Ground-state bootstrap of a tetrahedron of quartic oscillators

On the whole of ℝ⁴, with ħ = 1, H = ½(p_x² + p_y² + p_z² + p_w²) + V and
  V = (x² + y² + z² + w²) + 0.1(x⁴ + y⁴ + z⁴ + w⁴) − 0.25xy + 0.25[(x − w)² + (x − z)² + (y − w)² + (y − z)² + (z − w)²] + 0.1x.
Bound the ground energy E₀ on both sides.

Bounds, including derived ones, are rounded outwards (lower ones down, upper ones up). Widths, growth factors and percentages come from the printed numbers, and keep two significant digits.

Expanded, V = 0.1x⁴ + 0.1y⁴ + 0.1z⁴ + 0.1w⁴ + 1.5x² − 0.25xy − 0.5xz − 0.5xw + 1.5y² − 0.5yz − 0.5yw + 1.75z² − 0.5zw + 1.75w² + 0.1x. The ground state is invariant under (z, w) → (w, z). The partial derivatives of V are
  V_x = 0.4x³ + 3x − 0.25y − 0.5z − 0.5w + 0.1
  V_y = 0.4y³ − 0.25x + 3y − 0.5z − 0.5w
  V_z = 0.4z³ − 0.5x − 0.5y + 3.5z − 0.5w
  V_w = 0.4w³ − 0.5x − 0.5y − 0.5z + 3.5w
Stationarity, ⟨[H, O]⟩ = 0, gives
  O = xp_x: ⟨p_x²⟩ = 0.4⟨x⁴⟩ + 3⟨x²⟩ − 0.25⟨xy⟩ − 0.5⟨xz⟩ − 0.5⟨xw⟩ + 0.1⟨x⟩
  O = yp_y: ⟨p_y²⟩ = 0.4⟨y⁴⟩ − 0.25⟨xy⟩ + 3⟨y²⟩ − 0.5⟨yz⟩ − 0.5⟨yw⟩
  O = zp_z: ⟨p_z²⟩ = 0.4⟨z⁴⟩ − 0.5⟨xz⟩ − 0.5⟨yz⟩ + 3.5⟨z²⟩ − 0.5⟨zw⟩
  O = p_x: 0.4⟨x³⟩ + 3⟨x⟩ − 0.25⟨y⟩ − 0.5⟨z⟩ − 0.5⟨w⟩ + 0.1 = 0
  O = p_y: 0.4⟨y³⟩ − 0.25⟨x⟩ + 3⟨y⟩ − 0.5⟨z⟩ − 0.5⟨w⟩ = 0
  O = xp_y − yp_x: −0.4⟨x³y⟩ + 0.4⟨xy³⟩ − 0.25⟨x²⟩ − 0.5⟨xz⟩ − 0.5⟨xw⟩ + 0.25⟨y²⟩ + 0.5⟨yz⟩ + 0.5⟨yw⟩ − 0.1⟨y⟩ = 0
So E₀ = ⟨ε⟩, with ε = 0.3x⁴ + 0.3y⁴ + 0.3z⁴ + 0.3w⁴ + 3x² − 0.5xy − xz − xw + 3y² − yz − yw + 3.5z² − zw + 3.5w² + 0.15x.

Every state has ⟨O†O⟩ ≥ 0, and the ground state also has ⟨O†[H, O]⟩ ≥ 0, as O cannot lower its energy. For O = ∂_x + W, with a polynomial W, these are ⟨P⟩ ≥ 0 and ⟨N⟩ ≥ 0, where
  P = xV_x + W² − W_x, N = ½V_xx − 2WV_x + 0.5|∇W|², and likewise in the other variables.

From below:
  O = ∂_x + 0.06 + 1.8x − 0.08y − 0.15z − 0.15w − 0.01x²: P₁ = 0.4001x⁴ − 0.036x³ + 0.0016x²y + 0.003x²z + 0.003x²w + 6.2388x² − 0.538xy − 1.04xz − 1.04xw + 0.0064y² + 0.024yz + 0.024yw + 0.0225z² + 0.045zw + 0.0225w² + 0.336x − 0.0096y − 0.018z − 0.018w − 1.7964
  O = ∂_y − 0.08x + 1.8y − 0.15z − 0.15w: P₂ = 0.4y⁴ + 0.0064x² − 0.538xy + 0.024xz + 0.024xw + 6.24y² − 1.04yz − 1.04yw + 0.0225z² + 0.045zw + 0.0225w² − 1.8
  O = ∂_z − 0.15x − 0.15y + 1.9z − 0.14w: P₃ = 0.4z⁴ + 0.0225x² + 0.045xy − 1.07xz + 0.042xw + 0.0225y² − 1.07yz + 0.042yw + 7.11z² − 1.032zw + 0.0196w² − 1.9
  O = ∂_w − 0.15x − 0.15y − 0.14z + 1.9w: P₄ = 0.4w⁴ + 0.0225x² + 0.045xy + 0.042xz − 1.07xw + 0.0225y² + 0.042yz − 1.07yw + 0.0196z² − 1.032zw + 7.11w² − 1.9
  ε − 0.484P₁ − 0.484P₂ − 0.494P₃ − 0.494P₄ + 0.001V_x − 0.002V_y − 0.003V_z − 0.003V_w = 0.1063516x⁴ + 0.1064y⁴ + 0.1024z⁴ + 0.1024w⁴ + 0.017824x³ − 0.0007744x²y − 0.001452x²z − 0.001452x²w − 0.0008y³ − 0.0012z³ − 0.0012w³ − 0.0449068x² − 0.023676xy − 0.000424xz − 0.000424xw − 0.0454876y² − 0.000424yz − 0.000424yw − 0.0438024z² − 0.023944zw − 0.0438024w² − 0.006124x + 0.0013964y + 0.000212z + 0.000212w + 3.6179576
This is 3.584 plus a sum of squares, whose exact Gram matrix has size 9.
Hence E₀ ≥ 3.584.

From above:
  O = ∂_x + 1.84x + 0.035y + 0.008z + 0.008w: N₅ = −1.472x⁴ − 0.028x³y − 0.0064x³z − 0.0064x³w − 10.44x² + 0.71xy + 1.792xz + 1.792xw + 0.0175y² + 0.039yz + 0.039yw + 0.008z² + 0.016zw + 0.008w² − 0.368x − 0.007y − 0.0016z − 0.0016w + 3.1934765
  O = ∂_y + 0.035x + 1.84y + 0.008z + 0.008w: N₆ = −0.028xy³ − 1.472y⁴ − 0.0064y³z − 0.0064y³w + 0.0175x² + 0.71xy + 0.039xz + 0.039xw − 10.44y² + 1.792yz + 1.792yw + 0.008z² + 0.016zw + 0.008w² + 3.1934765
  O = ∂_z + 0.008x + 0.008y + 1.96z − 0.018w: N₇ = −0.0064xz³ − 0.0064yz³ − 1.568z⁴ + 0.0144z³w + 0.008x² + 0.016xy + 1.904xz − 0.01xw + 0.008y² + 1.904yz − 0.01yw − 13.12z² + 2.086zw − 0.018w² + 3.671026
  O = ∂_w + 0.008x + 0.008y − 0.018z + 1.96w: N₈ = −0.0064xw³ − 0.0064yw³ + 0.0144zw³ − 1.568w⁴ + 0.008x² + 0.016xy − 0.01xz + 1.904xw + 0.008y² − 0.01yz + 1.904yw − 0.018z² + 2.086zw − 13.12w² + 3.671026
  −ε − 0.286N₅ − 0.286N₆ − 0.266N₇ − 0.266N₈ + 0.017V_x + 0.003V_y + 0.003V_z + 0.003V_w = 0.120992x⁴ + 0.008008x³y + 0.0018304x³z + 0.0018304x³w + 0.008008xy³ + 0.0017024xz³ + 0.0017024xw³ + 0.120992y⁴ + 0.0018304y³z + 0.0018304y³w + 0.0017024yz³ + 0.0017024yw³ + 0.117088z⁴ − 0.0038304z³w − 0.0038304zw³ + 0.117088w⁴ + 0.0068x³ + 0.0012y³ + 0.0012z³ + 0.0012w³ − 0.023421x² + 0.085368xy − 0.02747xz − 0.02747xw − 0.023421y² − 0.02747yz − 0.02747yw − 0.009868z² − 0.118904zw − 0.009868w² + 0.002498x + 0.003752y − 0.0005424z − 0.0005424w − 3.77795439
This is −3.825 plus a sum of squares, whose exact Gram matrix has size 15.
Hence E₀ ≤ 3.825.

Give weight 1 to x, y, z and w and weight 2 to each momentum. Both conditions, for all O up to a total weight, and stationarity, for products of two such O, form a semidefinite program in the moments. Its least and greatest ⟨H⟩ bound E₀, and its duals are checked exactly. The width between the bounds is relative to the zero-point energy, E₀ − min V ≈ 3.66.

constraints | free moments | lower | upper | width | seconds
⟨V⟩ with position moments only | 45 | −0.0019 | none | — | 0.02
weight 2, without ⟨O†[H, O]⟩ ≥ 0 | 39 | 3.600 | none | — | 0.04
weight 2 (19 operators) | 63 | 3.600 | 3.730 | 0.036 | 0.08
weight 3 (55 operators) | 235 | 3.660945 | 3.66189 | 2.6×10⁻⁴ | 4

Trial states give E₀ ≤ 3.690 (Hartree product) and E₀ ≤ 3.660965 (15 oscillator states a variable). The bootstrap's upper bound passes the first at weight 3.

With constraints left out at weight 3, each bound's distance from the opposite end of the best interval, [3.660945, 3.660965], grows by the factor in brackets:

restriction | lower | upper
no O above weight 2 mixes variables | 3.660874 (×4.6) | 3.6622 (×1.3)
⟨O†O⟩ only without momenta | 2.45 (×61000) | 3.717 (×59)
no O of weight 3 acts on x | 3.644 (×850) | 3.680 (×20)
no O of weight 3 acts on y | 3.644 (×850) | 3.680 (×20)
no O of weight 3 acts on z or w | 3.632 (×1400) | 3.693 (×34)

The same constraints bound other means. The further columns are uncertified.

mean of | certified at weight 3 | a loose optimum at weight 2, without ⟨O†[H, O]⟩ ≥ 0 | Hartree product state
x | [−0.03207, −0.03188] | −0.032 | −0.032
y | [−0.00413, −0.00394] | −0.0040 | −0.0041
z | [−0.00551, −0.00537] | −0.0054 | −0.0055
x² | [0.28099, 0.28131] | 0.29 | 0.28
y² | [0.28003, 0.28035] | 0.29 | 0.27
z² | [0.26302, 0.26324] | 0.27 | 0.26
xy | [0.01605, 0.01623] | 0.018 | 0.00013
zw | [0.02231, 0.02244] | 0.025 | 0 within 10⁻⁴
yw | [0.02328, 0.02343] | 0.026 | 0 within 10⁻⁴

The covariance of x and y is in [0.01591, 0.01611], so they are correlated. A Gaussian with variances 0.27, 0.27, 0.26 and 0.26, centred at (−0.03, 0, −0.01, −0.01), gives E₀ ≤ 3.6903, above the best upper bound by 0.80% of the zero-point energy. The harmonic approximation min V + ½Σω, with min V ≈ −0.0018 and ω ≈ 1.367, 1.803, 1.971, 2.000, gives 3.5687, which is provably too low.